Three different atoms in a one-dimensional trap

Atoms A, B and C of masses 1, 2 and 6 move on a continuous line, each in a harmonic trap with ħ = ω = 1. Pairs repel by gδ(x − x′), with g(AB) = 2, g(AC) = 2 and g(BC) = 5. E is the third level of even parity of the internal motion, without the centre of mass's ½.

Bounds are rounded outwards (lower ones down, upper ones up). Gaps come from the printed numbers.

In mass-scaled coordinates this is a plane oscillator, where a pair of reduced mass μ makes a δ line of strength γ = g√μ: 2√(2/3) = 1.6330 for AB, 2√(6/7) = 1.8516 for AC and 5√(3/2) = 6.1237 for BC. Each ordering fills a wedge of angle φ, with cos²φ = (2/3) × (6/7)/1² = 4/7 (40.89°) for BAC, cos²φ = (2/3) × (3/2)/2² = 1/4 (60.00°) for ABC and cos²φ = (6/7) × (3/2)/6² = 1/28 (79.11°) for ACB. Free levels are 1, 3, 3, 3, 5, 5, 5, 5, …, and hard cores on all three pairs give 3 + 180°/79.11° in ACB, so 3 ≤ E ≤ 5.276.

In the free states with (2, 0), (1, 1) and (0, 2) quanta along and across AB, √π V = 1.6330 × [[1, 0, 0], [0, 0, 0], [0, 0, 1/2]] + 1.8516 × [[41/98, 0.2499, 18/49], [0.2499, 36/49, 0.1000], [18/49, 0.1000, 17/49]] + 6.1237 × [[11/32, 0.0765, 9/32], [0.0765, 9/16, −0.3827], [9/32, −0.3827, 19/32]] ≈ [[4.513, 0.931, 2.402], [0.931, 4.805, −2.158], [2.402, −2.158, 5.095]], with eigenvalues 1.104, 5.600 and 7.708, so first order estimates 3 + 5.600/√π = 6.159, beyond even the hard-core value.

Weinstein weakens each line by letting it act on only n Hermite modes. With G their free resolvent, each negative eigenvalue of 1/γ + G(ε) is a level lifted above ε. Take ε = 3.41 and the mode exp(−x²/2), which leaves 2.91 for the motion across. On one line G = Γ(−1.205)/2Γ(−0.705) = −0.5483. Between lines √π G = Σⱼ C(2j, j) 4⁻ʲ cos²ʲφ/(2j + 1 − ε):
AB and AC: −1/2.41 − (2/7)/0.41 + (6/49)/1.59 + (20/343)/3.59 + (10/343)/5.59 + …, so the whole series gives G = −0.5698
AB and BC: −1/2.41 − (1/8)/0.41 + (3/128)/1.59 + (5/1024)/3.59 + 0.00107/5.59 + …, so G = −0.3969
AC and BC: −1/2.41 − (1/56)/0.41 + (3/6272)/1.59 + 1.42×10⁻⁵/3.59 + 4.45×10⁻⁷/5.59 + …, so G = −0.2585.
On AB, AC and BC, 1/γ + G = [[0.6124 − 0.5483, −0.5698, −0.3969], [−0.5698, 0.5401 − 0.5483, −0.2585], [−0.3969, −0.2585, 0.1633 − 0.5483]], with eigenvalues −0.934, −0.0092 and 0.614. Of four free levels under 3.41, two can stay, so E ≥ 3.41. At 3.46, [[0.149, −0.521, −0.373], [−0.521, 0.077, −0.251], [−0.373, −0.251, −0.300]] lifts one of four, too few.

Rayleigh–Ritz with polynomials in each wedge's polar coordinates gives upper bounds. Gaps are relative to the shift from 3, about 1.24.
n | trial functions | lower | upper | gap | time
1 | hard cores | 3.41 | 5.28 | 151% | 0.12 s
2 | 19 | 4.21 | 4.38 | 14% | 0.14 s
4 | 61 | 4.23785 | 4.23862 | 0.062% | 0.16 s
8 | 127 | 4.23840 | 4.23855 | 0.012% | 0.23 s
16 | 271 | 4.238508 | 4.238550 | 0.0034% | 0.54 s
32 | 433 | 4.238536 | 4.238550 | 0.0011% | 1.4 s
So 4.238536 ≤ E ≤ 4.238550. Eight modes give 4.139 without AB (whose trial ⟨V⟩ is 0.092), 3.812 without AC (whose trial ⟨V⟩ is 0.298) and 3.686 without BC (whose trial ⟨V⟩ is 0.109).

The same methods enclose the other low levels of this symmetry.
level | free | bounds (lower at n = 8) | all cores hard
lowest | 1 | [2.7634, 2.7648] | 1 + 180°/79.11° ≈ 3.275 in ACB
second | 3 | [3.40818, 3.40829] | 1 + 180°/60.00° ≈ 4.000 in ABC
fourth | 3 | [4.6583, 4.6627] | 1 + 180°/40.89° ≈ 5.402 in BAC
fifth | 5 | [5.280381, 5.280402] | 1 + 360°/79.11° ≈ 5.551 in ACB
sixth | 5 | [5.37688, 5.37711] | 3 + 180°/60.00° ≈ 6.000 in ABC

Scaling all couplings:
g(AB), g(AC), g(BC) | lower at n = 16 | upper
0.2, 0.2, 0.5 | 3.2888319 | 3.2888374
1, 1, 2.5 | 3.9093985 | 3.9094049
4, 4, 10 | 4.600692 | 4.600737
20, 20, 50 | 5.198240 | 5.198322